Ground-state bootstrap of a circuit of five Josephson junctions on three islands

Superconducting islands 1, 2 and 3 and the ground, 0, are joined by the junctions 1–0, 1–2 (flux phase π), 2–0 (area 2), 2–3 (area 2) and 3–0. A junction of the default area, 1, has capacitance C and Josephson energy 3, in units of e²/2C. H = 4nᵀc⁻¹n + V, where c is the capacitance matrix in units of C, nⱼ = −i ∂/∂φⱼ counts Cooper pairs, with no cut-off, and
  V = −3 cos φ₁ − 6 cos φ₂ − 3 cos φ₃ + 3 cos(φ₁ − φ₂) − 6 cos(φ₂ − φ₃).
Bound the ground energy E₀ on both sides.

Bounds, including derived ones, are rounded outwards (lower ones down, upper ones up). Gaps and growth factors come from the printed numbers.

Here c = [2, −1, 0; −1, 5, −2; 0, −2, 3], so the charging energy is (44n₁² + 24n₁n₂ + 16n₁n₃ + 24n₂² + 32n₂n₃ + 36n₃²)/19. The ground state is invariant under (φ₁, φ₂, φ₃) → (−φ₁, −φ₂, −φ₃). For an angle θ, write i[H, θ] = 2κm with [θ, m] = i, and V′ = i[m, V]. The stationarity of m sin tθ is the recursion 2κt⟨m cos tθ m⟩ = ⟨V′ sin tθ⟩ − ½κt³⟨cos tθ⟩. For instance, at t = 1:
  θ = φ₁: κ = 44/19, m = (11n₁ + 3n₂ + 2n₃)/11, V′ = (33 sin φ₁ + 18 sin φ₂ + 6 sin φ₃ − 24 sin(φ₁ − φ₂) + 6 sin(φ₂ − φ₃))/11
    ⟨m cos θ m⟩ = (627 − 484⟨cos φ₁⟩ − 456⟨cos φ₂⟩ − 627⟨cos 2φ₁⟩ − 342⟨cos(φ₁ + φ₂)⟩ − 114⟨cos(φ₁ + φ₃)⟩ + 114⟨cos(φ₁ − φ₃)⟩ + 342⟨cos(φ₁ − φ₂)⟩ + 456⟨cos(2φ₁ − φ₂)⟩ − 114⟨cos(φ₁ + φ₂ − φ₃)⟩ + 114⟨cos(φ₁ − φ₂ + φ₃)⟩)/1936
  θ = φ₁ − φ₂: κ = 44/19, m = (8n₁ − 3n₂ − 2n₃)/11, V′ = (24 sin φ₁ − 18 sin φ₂ − 6 sin φ₃ − 33 sin(φ₁ − φ₂) − 6 sin(φ₂ − φ₃))/11
    ⟨m cos θ m⟩ = (−627 + 342⟨cos φ₁⟩ + 456⟨cos φ₂⟩ + 114⟨cos(φ₁ − φ₃)⟩ − 484⟨cos(φ₁ − φ₂)⟩ − 456⟨cos(2φ₁ − φ₂)⟩ + 114⟨cos(φ₁ − φ₂ + φ₃)⟩ − 114⟨cos(φ₁ − φ₂ − φ₃)⟩ − 342⟨cos(φ₁ − 2φ₂)⟩ + 627⟨cos(2φ₁ − 2φ₂)⟩ − 114⟨cos(φ₁ − 2φ₂ + φ₃)⟩)/1936

For a real periodic F, H is the local energy ε = (H exp F)/exp F plus a positive form in the operators ∂ⱼ − ∂ⱼF. Take
  F = 0.5 cos φ₁ + 1.3 cos φ₂ + 0.6 cos φ₃ − 0.5 cos(φ₁ − φ₂) + 1.2 cos(φ₂ − φ₃)
  ∂₁F = −0.5 sin φ₁ + 0.5 sin(φ₁ − φ₂)
  ∂₂F = −1.3 sin φ₂ − 0.5 sin(φ₁ − φ₂) − 1.2 sin(φ₂ − φ₃)
  ∂₃F = −0.6 sin φ₃ + 1.2 sin(φ₂ − φ₃)
  ε = (−2896 − 1360 cos φ₁ − 4460 cos φ₂ − 2394 cos φ₃ + 275 cos 2φ₁ + 390 cos(φ₁ + φ₂) + 120 cos(φ₁ + φ₃) + 1360 cos(φ₁ − φ₂) + 1014 cos 2φ₂ + 624 cos(φ₂ + φ₃) − 4644 cos(φ₂ − φ₃) + 324 cos 2φ₃ − 400 cos(2φ₁ − φ₂) + 120 cos(φ₁ + φ₂ − φ₃) − 120 cos(φ₁ − φ₂ − φ₃) − 390 cos(φ₁ − 2φ₂) + 624 cos(2φ₂ − φ₃) + 720 cos(φ₂ − 2φ₃) + 275 cos(2φ₁ − 2φ₂) − 120 cos(φ₁ − 2φ₂ + φ₃) + 1008 cos(2φ₂ − 2φ₃))/950
A sum of squares proves ε ≥ −11.21, so E₀ ≥ −11.21.

At level L, an operator O combines products of up to L of V's exponentials, and of up to L − 1 with one nⱼ. Every state has ⟨O†O⟩ ≥ 0, and the ground state is stationary and has ⟨O†[H, O]⟩ ≥ 0 too. The least and greatest ⟨H⟩ that they allow bound E₀, by exactly checked semidefinite duals. The gap is from the lower bound to the best trial energy, relative to the zero-point energy, E₀ − min V ≈ 4.85.

L | operators | lower, from ⟨O†O⟩ alone | lower | upper | gap | seconds
1 | 14 | −11.22 | −11.04 | none | 0.067 | 0.1
2 | 78 | −10.729 | −10.7171 | −9.32 | 6.4×10⁻⁴ | 18

Trial states give E₀ ≤ −9.67 (a product state) and E₀ ≤ −10.7140 (all |nⱼ| ≤ 9). The bootstrap's upper bound can't pass about −10.24, the ground energy with n shifted by (0.5, 0, 0.5), whose commutators are the same. With constraints left out at level 2:

restriction | lower | distance from the best trial energy grows by
no exponential multiplies an nⱼ | −10.766 | ×17
⟨O†[H, O]⟩ ≥ 0 only at level 1, stationarity kept | −10.728 | ×4.5
no new operator uses φ₂ | −10.7231 | ×2.9

The constraints bound other means too. The last two columns are uncertified.

mean of | certified at level 2, with ⟨H⟩ ≤ the trial energy | an optimum of ⟨O†O⟩ ≥ 0 at level 1 | product state
cos φ₁ | [0.061, 0.090] | 0.14 | 0.16
cos(φ₁ − φ₂) | [−0.090, −0.061] | −0.14 | 0.14
cos φ₂ | [0.8327, 0.8346] | 0.81 | 0.88
cos(φ₂ − φ₃) | [0.8439, 0.8450] | 0.84 | 0.73

O = −sin φ₁ + 0.7 sin φ₂ + 0.2 sin φ₃ − sin(φ₁ − φ₂) + 0.2 sin(φ₂ − φ₃) has zero mean, ⟨O[H, O]⟩ ≤ 4.258 and ⟨O²⟩ ≥ 2.506, so E₁ − E₀ ≤ 1.700 (diagonalization gives 1.615). With a flux phase of π on junction 2–3 instead, level 2 and a trial state put E₀ in [−6.829, −6.813], higher by at least 3.88. The harmonic approximation min V + ½Σω, with min V ≈ −15.561 and ω ≈ 2.12, 4.44, 4.86, gives −9.851, which is provably too high.